Raising a lower bound a few operators at a time: 3 electrons in 6 orbitals of BeAs at 1.72 Å

BeAs, with its nuclei 1.72 Å apart along z. We keep 3 electrons in 6 localized ROHF/def2-TZVP orbitals of the doublet, and freeze the other 34. Filled in the mean field: 1 = πx(Be–As). Half filled: 2 = πy(Be–As). Empty: 3 = πx*(Be–As), 4 = outer πx(Be–As), 5 = outer δ(Be–As), 6 = outer δ′(Be–As). Outer orbitals lie beyond the valence shells.

Let a_p and b_p remove an up and a down electron from orbital p, and E_pq = a_p†a_q + b_p†b_q. Then H = Σ h_pq E_pq + ½ Σ (pq|rs) (E_pq E_rs − δ_qr E_ps) is defined by these rounded integrals, with h_pq = h_qp and (pq|rs) = (qp|rs) = (rs|pq). Any others are set to zero. That can drop small repulsion integrals, apart from their mean field, which we add to h. With that and the rounding, this H is only a model of the active space. Energies are in millihartree.
h11 = −938, h22 = −945, h33 = −654, h44 = −408, h55 = −442, h66 = −436, h13 = 51, h14 = −119, h34 = −29
(11|11) = 342, (11|22) = 313, (11|33) = 303, (11|44) = 279, (11|55) = 337, (11|66) = 322, (22|22) = 354, (22|33) = 281, (22|44) = 262, (22|55) = 312, (22|66) = 327, (33|33) = 323, (33|44) = 253, (33|55) = 286, (33|66) = 275, (44|44) = 247, (44|55) = 276, (44|66) = 265, (55|55) = 351, (55|66) = 319, (66|66) = 336
(12|12) = 17, (13|13) = 68, (14|14) = 43, (15|15) = 66, (16|16) = 49, (23|23) = 7, (24|24) = 6, (25|25) = 19, (26|26) = 50, (34|34) = 15, (35|35) = 17, (36|36) = 15, (45|45) = 13, (46|46) = 12, (56|56) = 13
(11|13) = −27, (11|14) = 62, (11|34) = 6, (22|13) = −26, (22|14) = 59, (22|34) = 4, (33|13) = 21, (33|14) = 51, (33|34) = 12, (44|13) = −15, (44|14) = 40, (44|34) = 7, (55|13) = −38, (55|14) = 52, (55|34) = 6, (66|13) = −37, (66|14) = 52, (66|34) = 3
(12|23) = −4, (12|24) = 5, (12|56) = 9, (13|34) = 7, (15|26) = 38, (15|35) = −20, (15|45) = −9, (16|25) = −10, (16|36) = −14, (16|46) = 8, (23|56) = −3, (25|36) = 2, (25|46) = −5, (26|35) = −12, (26|45) = −7, (35|45) = 2, (36|46) = −2

E₀ is the lowest energy of this finite-basis H for 3 electrons with total spin 1/2. ⟨H⟩ is linear in the moments γ_pq = ⟨E_pq⟩ and Γ(pq|rs) = ⟨E_pq E_rs⟩ − δ_qr γ_ps, the spin-free one- and two-electron reduced density matrices (RDMs). As H is real, we can take the state to be real, with γ_pq = γ_qp and Γ(pq|rs) = Γ(rs|pq) = Γ(qp|sr). Minimizing ⟨H⟩ over all values of the moments that meet a chosen set of necessary conditions is a semidefinite program, and gives a lower bound (the variational 2-RDM method, or bootstrap).

Our operators are the excitations E_pq, the triplet excitations M_pq = √6 b_p†a_q, the singlet pairs S_pq = b_q a_p + b_p a_q, the triplet pairs T_pq = √6 a_q a_p, the hole pairs S† and T†, and c_p = √2 a_p and c†. The square roots only clear fractions. Averaging a state over all directions of its spin leaves γ and Γ unchanged, so we always do so, for trial states too. Then γ and Γ determine the averages of our operators' products. Normal ordering gives
⟨E_pq†E_rs⟩ = δ_pr γ_qs + Γ(qp|rs)
⟨M_pq†M_rs⟩ = 3δ_pr γ_qs − Γ(qp|rs) − 2Γ(qs|rp)
⟨S_pq†S_rs⟩ = Γ(pr|qs) + Γ(ps|qr)
⟨T_pq†T_rs⟩ = Γ(pr|qs) − Γ(ps|qr)
For holes, add 2δ_pq w_rs + 2δ_rs w_pq − δ_ps w_rq − δ_rq w_ps to each Γ(pq|rs), where w = δ − γ.

The N-representability conditions that we impose are:
- Sum rules, two for the number of electrons and one for the total spin: Σ γ_pp = 3, Σ_r Γ(pq|rr) = 2γ_pq and Σ Γ(pq|qp) = 0.
- Box bounds: 0 ≤ γ_pp ≤ 2, 0 ≤ Γ(pp|qq) ≤ 4, and any other γ is within ±1 and Γ within ±2.
- ⟨A†A⟩ ≥ 0 for each single operator A above.
- The square O†O has ⟨O†O⟩ ≥ 0 for every real combination O of the operators in a chosen basis, so that their moment matrix ⟨A†B⟩ is positive semidefinite. It has a block for each type of operator, and the constant 1 counts as type E. Complete blocks give the P (S, T), Q (S†, T†) and G (E, M) conditions.

This H is small enough to diagonalize, so we do that first. To make a trial state, we take the main kets of the exact lowest state, and optimize and round their amplitudes. This trial state, which we don't normalize, gives an upper bound. In its kets, pq creates the singlet pair a_p†b_q† + a_q†b_p†, pp creates a_p†b_p†, and a lone p creates a_p†.
ψ = 200|11 2⟩ − 26|33 2⟩ − 12|55 2⟩ − 9|44 2⟩ − 9|66 2⟩ − 7|15 6⟩ − 5|23 1⟩ − 2|12 4⟩ + |16 5⟩
Its energy is U ≈ −1890.337, and its correlation energy, counted from its first ket, is 20. The orbitals hold 1.95, 1.00, 0.03, 0.00, 0.01 and 0.01 electrons. By the gap we mean U minus the lower bound, and by a gain or loss a rise or fall of the lower bound. We also solve with complete blocks beforehand, and use that bound and E₀ to judge our progress and decide when to stop.

We start with the operators that act only within orbitals {1, 3}, {2, 6} or {4, 5}:
Complete blocks: c, c†
Block E: 1, E11, E13, E22, E26, E31, E33, E44, E45, E54, E55, E62, E66
Block M: M11, M13, M22, M26, M31, M33, M44, M45, M54, M55, M62, M66
Block S: S11, S13, S22, S26, S33, S44, S45, S55, S66
Block S†: S11†, S13†, S22†, S26†, S33†, S44†, S45†, S55†, S66†
Block T: T13, T26, T45
Block T†: T13†, T26†, T45†
The bound is then −2915.

At each step we look for single operators or small groups that would rule out the current minimizer, and shortlist them, mainly by cheap estimates that use ψ. We try each candidate by solving again, and keep the one that raises the bound most per operator. Those that we show or work through are picked afterwards: the winner, and a sample that favours large gains and violations. Choices are made before rounding, and ties or very near ties are broken arbitrarily. Gains, losses and computed bounds follow from the rounded gaps, so a very small gain or loss shows as zero. Moments, matrix entries, weights and other diagnostics are each rounded from unrounded values, so they can disagree in the last digits, or show as zero when small. Numbers are computed in floating point unless they are called proved. Proved bounds are rounded outwards, and the windows between them come from the printed numbers, as do percentages. By the minimizer we mean the optimal moments, taken near their analytic centre if they aren't unique.

In tables, O combines the new operators, and perhaps some already in the basis, so that its square has a negative average at the minimizer.

Steps 1 to 3, showing only what we keep:
step | gap | add | O | ⟨O†O⟩ | in ψ | gain
1 | 1025 | E15 | E15 + E26 | −4.0 | 0.03 | 366
2 | 659 | S14 | S14 + S66 | −8.0 | 0.01 | 168
3 | 491 | E35 | E26 − E35 | −4.0 | 0.01 | 110

The dual solution is a certificate: it writes ⟨H⟩ as the bound plus nonnegative terms, such as weighted squares. A term's slack is its value in ψ, so the slacks add up to the gap and show where the bound, or ψ, falls short. In a tight certificate, an operator's square can therefore have a large weight only if the operator nearly annihilates ψ. A certificate's split into squares isn't unique, so squares that we quote in different places can come from different splits.

Step 4. The gap is 381. We try 29 candidates, and show 12.
Slack in each block or other part of the certificate, leaving out any that rounds to zero: box bounds 367, single operators 1, E 5, M 2, S 3, c 3.
(a) The minimizer has Γ(16|25) = 2 (0.04 in ψ; coefficient −20 in ⟨H⟩, counting every term with this moment), γ11 = 1.90, γ66 = 0.00, Γ(11|55) = 0.00, Γ(15|26) = −0.16, Γ(15|51) = 0.00, Γ(22|66) = 0.00 and Γ(26|62) = 0.00. For O = M26 + 0.5 M51,
⟨O†O⟩ = [3γ66 − 2Γ(22|66) − Γ(26|62)] + 0.25[3γ11 − 2Γ(11|55) − Γ(15|51)] − [Γ(15|26) + 2Γ(16|25)] = 0.00 + 1.43 − 3.84 = −2.41, against 1.5 in ψ.
Adding M51 would constrain Γ(16|25) and Γ(12|65), whose box-bound terms have slack 39 + 36 = 75. It gains 38.
(b) The minimizer has Γ(12|24) = −2 (−0.02 in ψ; coefficient 10 in ⟨H⟩), Γ(14|22) = −2 (0.01 in ψ; coefficient 118 in ⟨H⟩), γ22 = 1.01, γ44 = 0.01, Γ(11|44) = 0.01, Γ(14|41) = 0.00 and Γ(22|22) = 0.04. For O = M14 − 0.8 M22,
⟨O†O⟩ = [3γ44 − 2Γ(11|44) − Γ(14|41)] + 0.64[3γ22 − 3Γ(22|22)] + 1.6[2Γ(12|24) + Γ(14|22)] = 0.01 + 1.86 − 9.60 = −7.73, against 1.9 in ψ.
Adding M14 would constrain Γ(16|64), Γ(14|22), Γ(13|34), Γ(12|24) and Γ(14|33), whose box-bound terms have slack 32 + 28 + 28 + 20 + 4 = 112. It gains 79.
Gains from other candidates: E14 → 36; E34 → 71; E43 → 75; M34 → 57; M43 → 57; S12† and S24† → 40; S14† → 4; T15 → 72; T15† → 49; T34† → 5.
We keep M14, which moves an electron from outer πx(Be–As) to πx(Be–As) and flips its spin. Since M14 takes an electron from the nearly empty outer πx(Be–As), it nearly annihilates ψ, and its square averages to only 0.012 there. The new certificate has M14 in the square of M14 − 0.97 M44 − 0.22 M11 − 0.11 M66 + …, with weight 35, and its cross terms with M14 supply all of the coefficient 16 of Γ(16|64) in ⟨H⟩.

Step 5. The gap is 302. We try 29 candidates, and show 9.
Terms with most slack, taking at most one from each block: 20(2 − Γ(16|52)) has 40; 20(2 − Γ(16|25)) has 39; 18(2 + Γ(12|56)) has 36.
(a) The minimizer has Γ(34|44) = −2 (0.00 in ψ; coefficient 14 in ⟨H⟩), γ33 = 0.04, γ34 = 0.02, γ44 = 0.01, Γ(33|44) = 0, Γ(34|43) = 0 and Γ(44|44) = 0.01. For O = M43 − M44,
⟨O†O⟩ = [3γ33 − 2Γ(33|44) − Γ(34|43)] + [3γ44 − 3Γ(44|44)] − 2[3γ34 − 3Γ(34|44)] = 0.12 + 0.00 − 12.12 = −12.00, against 0.1 in ψ.
Adding M43 would constrain Γ(33|34), Γ(34|66), Γ(22|34), Γ(36|64) and 2 more, whose box-bound terms have slack 24 + 12 + 8 + 8 + 6 = 58. It gains 58.
(b) The minimizer has Γ(16|52) = 2 (0.00 in ψ; coefficient −20 in ⟨H⟩) and Γ(12|56) = −2 (0.00 in ψ; coefficient 18 in ⟨H⟩). For A = T15† and B = T26†,
⟨A†A⟩ = 6 − 3γ11 − 3γ55 + Γ(11|55) − Γ(15|51) = 0.32
⟨A†B⟩ = Γ(12|56) − Γ(16|52) = −4, ⟨B†B⟩ = 6 − 3γ22 − 3γ66 + Γ(22|66) − Γ(26|62) = 2.83
So O = A + 0.7B has ⟨O†O⟩ = −3.9, against 1.6 in ψ.
Adding T15† would constrain Γ(16|52) and Γ(12|56), whose box-bound terms have slack 40 + 36 = 76. It gains 47.
(c) The minimizer has Γ(16|52) = 2 (0.00 in ψ; coefficient −20 in ⟨H⟩), Γ(12|56) = −2 (0.00 in ψ; coefficient 18 in ⟨H⟩), Γ(11|55) = 0.01, Γ(15|51) = 0.01, Γ(22|66) = 0.00 and Γ(26|62) = 0.00. For O = T15 + T26,
⟨O†O⟩ = [Γ(11|55) − Γ(15|51)] + [Γ(22|66) − Γ(26|62)] + 2[Γ(12|56) − Γ(16|52)] = 0.00 + 0.00 − 8.00 = −8.00, against 0.01 in ψ.
Adding T15 would constrain Γ(16|52) and Γ(12|56), whose box-bound terms have slack 40 + 36 = 76. It gains 72.
Gains from other candidates: E43 → 49; M15 → 69; M34 → 58; M36 and M46 → 20; M36, M46 and M63 → 28; T35 → 16.
We keep T15, which takes a triplet pair from πx(Be–As) and outer δ(Be–As). Since T15 takes an electron from the nearly empty outer δ(Be–As), it nearly annihilates ψ, and its square averages to only 0.0001 there. The new certificate has T15 in the square of T15 + 0.11 T26 + 0.04 T45, with weight 84, and its cross terms with T15 supply all of the coefficient 18 of Γ(12|56) in ⟨H⟩.

Step 6. The gap is 230.0. We try 28 candidates, and show 9.
The minimizer has Γ(33|34) = −2 (0.00 in ψ; coefficient 24 in ⟨H⟩) and Γ(34|44) = −2 (0.00 in ψ; coefficient 14 in ⟨H⟩). For A = S34†, B = S33† and C = S44†,
⟨A†A⟩ = 2 − γ33 − γ44 + Γ(33|44) + Γ(34|43) = 1.95
⟨A†B⟩ = −2γ34 + 2Γ(33|34) = −4.04, ⟨B†B⟩ = 4 − 4γ33 + 2Γ(33|33) = 3.92
⟨A†C⟩ = −2γ34 + 2Γ(34|44) = −4.04, ⟨B†C⟩ = 2Γ(34|34) = 0.04, ⟨C†C⟩ = 4 − 4γ44 + 2Γ(44|44) = 3.98
So O = A + 0.6B + 0.6C has ⟨O†O⟩ = −4.9, against 4.8 in ψ.
Adding S34† would constrain Γ(33|34), Γ(36|46), Γ(34|44) and Γ(14|33), whose box-bound terms have slack 24 + 8 + 4 + 2 = 38. It gains 23.7.
Other candidates:
add | O | ⟨O†O⟩ | in ψ | gain
E34 | E34 − E66 | −4.0 | 0.01 | 49.3
E43 | E43 − E66 | −4.0 | 0.04 | 49.2
M15 | M15 − M26 | −7.9 | 0.04 | 69.2
M34 | M33 − M34 | −12 | <0.1 | 58.2
M43 | M43 − M44 | −12 | 0.1 | 58.3
S34 | S34 − S66 | −8.0 | 0.01 | 46.6
T35 | T26 − T35 | −8.0 | 0.01 | 16.7
T34† | T13† + 0.4 T34† | −1.1 | 1.0 | 0.9
We keep M15, which moves an electron from outer δ(Be–As) to πx(Be–As) and flips its spin.

Step 7. The gap is 160.8. We try 28 candidates, and show 13.
(a) The minimizer has Γ(33|34) = −2 (0.00 in ψ; coefficient 24 in ⟨H⟩), γ33 = 0.04, γ34 = 0.02, γ44 = 0.01, Γ(33|33) = 0.04, Γ(33|44) = 0 and Γ(34|43) = 0. For O = M33 − M34,
⟨O†O⟩ = [3γ33 − 3Γ(33|33)] + [3γ44 − 2Γ(33|44) − Γ(34|43)] − 2[3γ34 − 3Γ(33|34)] = 0.00 + 0.03 − 12.12 = −12.09, against less than 0.1 in ψ.
Adding M34 would constrain Γ(33|34), Γ(34|66), Γ(22|34), Γ(36|64) and 2 more, whose box-bound terms have slack 24 + 12 + 8 + 8 + 6 = 58. It gains 58.2.
(b) The minimizer has Γ(34|44) = −2 (0.00 in ψ; coefficient 14 in ⟨H⟩) and Γ(44|44) = 0.01. For O = M43 − M44,
⟨O†O⟩ = [3γ33 − 2Γ(33|44) − Γ(34|43)] + [3γ44 − 3Γ(44|44)] − 2[3γ34 − 3Γ(34|44)] = 0.12 + 0.00 − 12.12 = −12.00, against 0.1 in ψ.
Adding M43 would constrain Γ(33|34), Γ(34|66), Γ(22|34), Γ(36|64) and 2 more, whose box-bound terms have slack 24 + 12 + 8 + 8 + 6 = 58. It gains 58.4.
(c) The minimizer has Γ(16|52) = 2 (0.00 in ψ; coefficient −20 in ⟨H⟩) and Γ(12|56) = 2 (0.00 in ψ; coefficient 18 in ⟨H⟩). For A = S15† and B = S26†,
⟨A†A⟩ = 2 − γ11 − γ55 + Γ(11|55) + Γ(15|51) = 0.09
⟨A†B⟩ = Γ(12|56) + Γ(16|52) = 4, ⟨B†B⟩ = 2 − γ22 − γ66 + Γ(22|66) + Γ(26|62) = 0.96
So O = A − 0.9B has ⟨O†O⟩ = −6.3, against 0.86 in ψ.
Adding S15† would constrain Γ(16|52) and Γ(12|56), whose box-bound terms have slack 3 + 1 = 4. It gains 3.7.
Gains from other candidates: E14 → 36.6; E23, E56 and E65 → 23.5; E34 → 49.3; E41 → 31.1; E43 → 49.2; S15 → 4.0; S34 → 46.6; S34† → 23.6; T35 → 16.6; T12† and T24† → 23.2.
We keep M43, which moves an electron from πx*(Be–As) to outer πx(Be–As) and flips its spin.

Step 8. The gap is 102.4. We try 27 candidates, and show 7.
(a) The minimizer has Γ(14|66) = 2 (0.00 in ψ; coefficient 104 in ⟨H⟩), γ44 = 0.01, γ66 = 0.00, Γ(14|41) = 0 and Γ(66|66) = 0.00. For O = E14 − E66,
⟨O†O⟩ = [γ44 + Γ(14|41)] + [γ66 + Γ(66|66)] − 2Γ(14|66) = 0.01 + 0.00 − 4.00 = −3.99, against 0.01 in ψ.
Adding E14 would constrain Γ(14|66), whose box-bound term has slack 34. It gains 34.2.
(b) The minimizer has γ11 = 1.89. For O = E66 − 0.6 E41,
⟨O†O⟩ = [γ66 + Γ(66|66)] + 0.36[γ11 + Γ(14|41)] − 1.2Γ(14|66) = 0.00 + 0.68 − 2.40 = −1.72, against 0.71 in ψ.
Adding E41 would constrain Γ(14|66), whose box-bound term has slack 34. It gains 31.7.
Gains from other candidates: M16 and M46 → 33.8; M35 → 19.5; M53 → 19.4; S34 → 8.6; T35 → 16.2.
We keep E14, which moves an electron from outer πx(Be–As) to πx(Be–As). The new certificate has E14 in the square of E14 − 0.81 E66 − 0.54 E33 + 0.84 + …, with weight 11.

Step 9. The gap is 68.2. We try 26 candidates, and show 8.
Slack by part: box bounds 52, E 7, M 6, S 3.
Terms with most slack: 6.0(2 − Γ(23|56)) has 12; 6.0(2 − Γ(23|65)) has 12.
(a) The minimizer has Γ(25|36) = −2 (0.00 in ψ; coefficient 4 in ⟨H⟩), γ33 = 0.04, γ66 = 0.00, Γ(22|66) = 0.00, Γ(26|35) = 0.07, Γ(26|62) = 0.00, Γ(33|55) = 0 and Γ(35|53) = 0. For O = M26 − M53,
⟨O†O⟩ = [3γ66 − 2Γ(22|66) − Γ(26|62)] + [3γ33 − 2Γ(33|55) − Γ(35|53)] + 2[2Γ(25|36) + Γ(26|35)] = 0.00 + 0.12 − 7.86 = −7.74, against 0.11 in ψ.
Adding M53 would constrain Γ(23|56) and Γ(25|36), whose box-bound terms have slack 12 + 8 = 20. It gains 19.4.
(b) The minimizer has Γ(23|56) = 2 (0.00 in ψ; coefficient −6 in ⟨H⟩), γ55 = 0.04 and Γ(26|53) = 0.01. For O = M26 + M35,
⟨O†O⟩ = [3γ66 − 2Γ(22|66) − Γ(26|62)] + [3γ55 − 2Γ(33|55) − Γ(35|53)] − 2[2Γ(23|56) + Γ(26|53)] = 0.00 + 0.12 − 8.02 = −7.90, against 0.04 in ψ.
Adding M35 would constrain Γ(23|56) and Γ(25|36), whose box-bound terms have slack 12 + 8 = 20. It gains 19.5.
(c) The minimizer has Γ(23|65) = 2 (0.00 in ψ; coefficient −6 in ⟨H⟩) and Γ(25|63) = −2 (0.00 in ψ; coefficient 4 in ⟨H⟩). For O = T26 − T35,
⟨O†O⟩ = [Γ(22|66) − Γ(26|62)] + [Γ(33|55) − Γ(35|53)] − 2[Γ(23|65) − Γ(25|63)] = 0.00 + 0.00 − 8.00 = −8.00, against 0.01 in ψ.
Adding T35 would constrain Γ(23|65) and Γ(25|63), whose box-bound terms have slack 12 + 8 = 20. It gains 16.4.
Gains from other candidates: E25 and E36 → 7.9; E36 and E64 → 8.0; M51 → 4.4; S34 → 8.4; S15† → 3.7.
We keep M35, which moves an electron from outer δ(Be–As) to πx*(Be–As) and flips its spin. The new certificate has M35 in the square of M15 − 0.31 M54 − 0.31 M26 − 0.25 M35 + …, with weight 20, and its cross terms with M35 supply all of the coefficient −6 of Γ(23|56) in ⟨H⟩.

Step 10. The gap is 48.7. We try 25 candidates, and show 8.
Terms with most slack: 6.0(2 − Γ(23|65)) has 12; 4.0(2 + Γ(25|63)) has 8; 4.0(2 − Γ(36|46)) has 8.
The off-diagonal moments that lower the minimizer's energy most, relative to ψ, are Γ(16|52) = 2 (0.00 in ψ; coefficient −20 in ⟨H⟩), Γ(23|65) = 2 (0.00 in ψ; coefficient −6 in ⟨H⟩) and Γ(15|15) = −0.27 (−0.12 in ψ; coefficient 66 in ⟨H⟩).
add | O | ⟨O†O⟩ | in ψ | gain
M25, M36 | M25 + M36 | −3.9 | 0.04 | 5.9
M51 | M15 + 0.2 M62 − 0.1 M51 | −0.10 | 0.12 | 4.1
M53 | M26 − 0.8 M53 | −0.24 | 0.076 | 0.3
S15 | S15 − S26 | −8.0 | 0.01 | 4.0
S34 | S34 − S66 | −8.0 | 0.01 | 8.4
S15† | S15† − 0.9 S26† | −6.3 | 0.86 | 3.7
S34† | S34† − 0.8 S66† | −1.9 | 4.5 | 2.4
T35 | T26 − T35 | −8.0 | 0.01 | 16.7
We keep T35, which takes a triplet pair from πx*(Be–As) and outer δ(Be–As). The new certificate has T35 in the square of T15 − 0.4 T35 + 0.09 T26 − 0.03 T45, with weight 68, and its cross terms with T35 supply −54 of the coefficient −76 of Γ(13|55) in ⟨H⟩.

Step 11. The gap is 32.0. We try 25 candidates, and show 10.
Terms with most slack: 4.0(2 − Γ(36|46)) has 8; the square of E15 − 0.3 E35 − 0.22 E54 + 0.22 E62 + … with weight 200 has 6; 2.0(2 − Γ(16|52)) has 4.0.
add | O | ⟨O†O⟩ | in ψ | gain
E36, E64 | E36 − E64 | −4.0 | 0.01 | 8.0
E46, E63 | E46 − E63 | −4.0 | 0.04 | 7.9
M25, M36 | M25 + M36 | −12 | <0.1 | 4.0
M25, M36, M64 | M36 + 0.7 M25 + 0.7 M64 | −17 | <0.1 | 11.9
M36, M64 | M36 + M64 | −12 | <0.1 | 8.0
M46, M63 | M46 + M63 | −12 | 0.1 | 7.9
S15 | S15 − S26 | −8.0 | 0.01 | 4.0
S34 | S34 − S66 | −8.0 | 0.01 | 8.3
S35 | S26 − S35 | −8.0 | <0.01 | 4.0
S15† | S15† − 0.9 S26† | −6.3 | 0.86 | 3.7
We keep S34, which takes a singlet pair from πx*(Be–As) and outer πx(Be–As). The new certificate has S34 in the square of S34 − 0.65 S13 + 0.41 S14 − 0.024 S66 + …, with weight 42, and its cross terms with S34 supply all of the coefficient −4 of Γ(36|46) in ⟨H⟩.

Step 12. The gap is 23.67. We try 24 candidates, and show 8.
Slack by part: box bounds 8.0, single operators 0.1, E 6.3, M 6.2, S 3.0, S† 0.1.
Terms with most slack: the square of E15 − 0.3 E35 + 0.21 E62 − 0.2 E54 + … with weight 200 has 6; 2.0(2 − Γ(16|52)) has 4.0.
(a) The minimizer has Γ(23|65) = 2 (0.00 in ψ; coefficient −6 in ⟨H⟩), Γ(25|63) = 2 (0.00 in ψ; coefficient 4 in ⟨H⟩), γ55 = 0.04, γ66 = 0.00, Γ(22|55) = 0.04, Γ(25|52) = −0.01, Γ(33|66) = 0.00 and Γ(36|63) = 0.00. For O = M25 + M36,
⟨O†O⟩ = [3γ55 − 2Γ(22|55) − Γ(25|52)] + [3γ66 − 2Γ(33|66) − Γ(36|63)] − 2[2Γ(23|65) + Γ(25|63)] = 0.05 + 0.00 − 12.00 = −11.95, against less than 0.1 in ψ.
Adding M25 and M36 gains 3.98, though neither helps alone.
(b) The minimizer has Γ(15|26) = −0.20 (−0.07 in ψ; coefficient 76 in ⟨H⟩), Γ(15|15) = −0.28 (−0.12 in ψ; coefficient 66 in ⟨H⟩), γ11 = 1.92, γ66 = 0.004, Γ(15|51) = 0.00, Γ(15|62) = 0.002 and Γ(26|62) = −0.003. For O = E26 + 0.7 E15 + 0.2 E51,
⟨O†O⟩ = [γ66 + Γ(26|62)] + 0.49[γ55 + Γ(15|51)] + 0.04[γ11 + Γ(15|51)] + 1.4Γ(15|62) + 0.4Γ(15|26) + 0.28Γ(15|15) = 0.001 + 0.020 + 0.077 + 0.003 − 0.080 − 0.078 = −0.057, against 0.033 in ψ.
Adding E51 gains 7.78.
(c) The minimizer has Γ(23|65) = 2 (0.00 in ψ; coefficient −6 in ⟨H⟩) and Γ(25|63) = 2 (0.00 in ψ; coefficient 4 in ⟨H⟩). For A = S26 and B = S35,
⟨A†A⟩ = Γ(22|66) + Γ(26|62) = 0
⟨A†B⟩ = Γ(23|65) + Γ(25|63) = 4, ⟨B†B⟩ = Γ(33|55) + Γ(35|53) = 0.00
So O = A − B has ⟨O†O⟩ = −8.0, against less than 0.01 in ψ.
Adding S35 gains 4.01.
Gains from other candidates: E34 → 0.00; M41 → 0.65; S15 → 4.00; S15† → 3.78; S35† → 2.61.
We keep E51, which moves an electron from πx(Be–As) to outer δ(Be–As). To see why E15 and E51 go together, note that E15|55 2⟩ = E51|11 2⟩. These kets have amplitudes −12 and 200 in ψ, so they cancel in E15 + 0.06 E51. Its square averages to 0.0055 in ψ, against 0.012 for E15 alone. The new certificate has E51 in the square of E15 − 0.35 E35 + 0.25 E26 + 0.1 E51 + …, with weight 236, and its cross terms with E51 supply 48 of the coefficient 66 of Γ(15|15) in ⟨H⟩.

Step 13. The gap is 15.89. We try 23 candidates, and show 7.
Slack by part: box bounds 8.0, single operators 0.3, E 2.4, M 4.7, S 0.3, S† 0.1, T 0.1.
Terms with most slack: the square of M15 − 0.2 M35 + 0.11 M62 − 0.11 M26 + … with weight 44 has 2.6; the square of E15 − 0.35 E35 + 0.17 E26 + 0.14 E62 + … with weight 254 has 2.2.
(a) The minimizer has Γ(25|63) = 2 (0.00 in ψ; coefficient 4 in ⟨H⟩), γ55 = 0.02, γ66 = 0.01, Γ(25|52) = −0.02 and Γ(36|63) = 0.00. For O = E25 − E36,
⟨O†O⟩ = [γ55 + Γ(25|52)] + [γ66 + Γ(36|63)] − 2Γ(25|63) = 0.00 + 0.01 − 4.00 = −3.99, against 0.01 in ψ.
Adding E25 and E36 would constrain Γ(25|63), whose box-bound term has slack 2.0. They gain 3.99, though neither helps alone.
(b) The minimizer has Γ(23|65) = 2 (0.00 in ψ; coefficient −6 in ⟨H⟩), Γ(22|55) = 0.02 and Γ(33|66) = 0.00. For O = M25 + M36,
⟨O†O⟩ = [3γ55 − 2Γ(22|55) − Γ(25|52)] + [3γ66 − 2Γ(33|66) − Γ(36|63)] − 2[2Γ(23|65) + Γ(25|63)] = 0.04 + 0.03 − 12.00 = −11.93, against less than 0.1 in ψ.
Adding M25 and M36 would constrain Γ(25|63) and Γ(23|65), whose box-bound terms have slack 2.0 + 2.0 = 4.0. They gain 3.98, though neither helps alone.
(c) The minimizer has Γ(12|56) = 2 (0.00 in ψ; coefficient 18 in ⟨H⟩) and Γ(23|65) = 2 (0.00 in ψ; coefficient −6 in ⟨H⟩). For A = M25, B = M16 and C = M36,
⟨A†A⟩ = 3γ55 − 2Γ(22|55) − Γ(25|52) = 0.05
⟨A†B⟩ = −2Γ(12|56) − Γ(16|52) = −6, ⟨B†B⟩ = 3γ66 − 2Γ(11|66) − Γ(16|61) = 0.01
⟨A†C⟩ = −2Γ(23|65) − Γ(25|63) = −6, ⟨B†C⟩ = −2Γ(13|66) − Γ(16|63) = 0.00, ⟨C†C⟩ = 3γ66 − 2Γ(33|66) − Γ(36|63) = 0.01
So O = A + 0.7B + 0.7C has ⟨O†O⟩ = −17, against less than 0.1 in ψ.
Adding M16, M25 and M36 would constrain Γ(16|52), Γ(25|63), Γ(23|65) and Γ(12|56), whose box-bound terms have slack 2.0 + 2.0 + 2.0 + 2.0 = 8.0. They gain 7.97, though none of them helps alone.
Gains from other candidates: E16, E25 and E36 → 7.99; S15 → 4.00; S35 → 4.01; S15† → 3.73.
We keep S35, which takes a singlet pair from πx*(Be–As) and outer δ(Be–As).

Steps 14 to 20, showing only what we keep:
step | gap | add | O | ⟨O†O⟩ | in ψ | gain
14 | 11.88 | S15 | S15 − S26 | −8.0 | 0.01 | 4.00
15 | 7.88 | M51 | M15 − 0.1 M51 + 0.1 M62 | −0.042 | 0.036 | 2.00
16 | 5.88 | M41 | M14 − 0.1 M22 − 0.05 M41 | −0.013 | 0.025 | 0.64
17 | 5.24 | E53 | E26 − 0.8 E53 | −0.079 | 0.028 | 0.59
18 | 4.65 | T12, T23, T56 | T56 + 0.8 T23 + 0.1 T12 | −0.19 | 0.044 | 1.30
19 | 3.35 | E16, E52, E61 | E16 − 0.1 E52 + 0.06 E61 | −0.010 | 0.0036 | 0.68
20 | 2.674 | T16, T25 | T16 + 0.5 T25 | −0.0074 | 0.00007 | 0.457

With 25 operators added, the bound is −1892.554 and the gap is 2.217. We stop here to keep the program small.

If a square averages to −v at the minimizer, forcing it up to zero should raise the bound by about kv²/2, where k is its stiffness. A new operator often gains more than that, since it allows other squares too. One extra solve gives the stiffness of every square: 1/k = gᵀ(∇²Φ)⁻¹g, where g is the gradient of that average with respect to the independent moments, and Φ = −μ Σ log det is the interior-point solver's barrier, summed over the blocks and scalar inequalities, at the central path's point with μ = gap/200. These estimates can be a poor guide, so we leave them out at steps where box bounds account for much of the gap, and out of a step's table, or its set of worked examples, if that has an estimate far above the gap.

To judge what completing one block would gain, we can add up kv²/2 over the negative eigenvectors that it would have at the last minimizer:
block | lowest eigenvalue | Σ kv²/2 | gain
E | −0.0040 | 0.001 | 0.339
M | −0.021 | 0.005 | 0.781
S | −0.011 | <0.001 | 0.421
S† | −0.0047 | 0.022 | 0.026
T | −0.0094 | 0.004 | 0.139
T† | 0.078 | 0 | 0.000
Completing every block, which gives all of P, Q and G, would leave a gap of 1.013. Adding the T1 and T2 conditions as well, ⟨O†O + OO†⟩ ≥ 0 for every cubic O, would leave 0.210.

A cheaper search takes the candidate with the highest score per operator at each step, without trying the others. Let −v be the lowest eigenvalue that the candidate's block would have at the minimizer, and s the average in ψ of that eigenvector's square. To offset the factors √6, we divide the violations in blocks M, T and T† by 3 before comparing them. From the same start, each score picks up to 13 operators, and stops sooner if it finds no candidate that fits. These are its picks, and the gap after each:
By the violation v: S14 → 823; S34 → 779; E43 → 727; E15 → 396; E35 → 292.7; E14 → 261.3; M14 → 208.9; M35 → 190.0; M15 → 120.2; M34 → 112.2; T15 → 40.2; S15 → 36.2; T35 → 19.64.
By the relative violation v/(v + s): S35 → 1025; T14 → 1025; T34 → 1014; T35 → 986; S34 → 913; T15 → 841; S15 → 798; M34 → 750; M15 → 643; M35 → 621; M14 → 488; S14 → 435; E14 → 401.
By their product v²/(v + s): S14 → 823; S34 → 779; E43 → 727; E15 → 396; E35 → 292.7; E14 → 261.3; M14 → 208.9; M35 → 190.0; M15 → 120.2; T35 → 104.2; S35 → 100.2; T15 → 27.68; S15 → 23.66.
The search above left 11.88 after 13 operators.

The sum-of-squares certificate for the conditions that we chose, rounded to rational numbers and verified in exact arithmetic, proves E₀ ≥ −1892.555. These are some of its main squares:
weight | operator | slack
258 | E15 + 0.34 E26 + 0.1 E62 − 0.1 E35 + … | 0.43
173 | E16 + 0.06 E61 − 0.05 E52 | 0.08
118 | M14 − 0.18 M44 − 0.08 M13 − 0.07 M33 + … | 0.06
93 | S66 + 0.08 S22 + 0.07 S11 + 0.07 S33 + … | 0.07
51 | M13 + 0.39 M33 + 0.25 M44 + 0.15 M66 + … | 0.11
14 | S11† + 0.23 S22† + 0.13 S33† − 0.09 S13† + … | 0.06
Note that E15|15 6⟩ = 2 E62|11 2⟩ and E15|16 5⟩ = −E62|11 2⟩. In ψ, |15 6⟩, |16 5⟩ and |11 2⟩ have amplitudes −7, 1 and 200, so they cancel in E15 + 0.075 E62. Its square averages to 0.0071 in ψ, against 0.012 for E15 alone.

With the trial state, we have proved −1892.555 ≤ E₀ ≤ −1890.337, a window of 2.218, or 11% of ψ's correlation energy. Our earlier diagonalization gave E₀ ≈ −1890.427, so the lower bound is off by 2.128 and the upper by 0.090.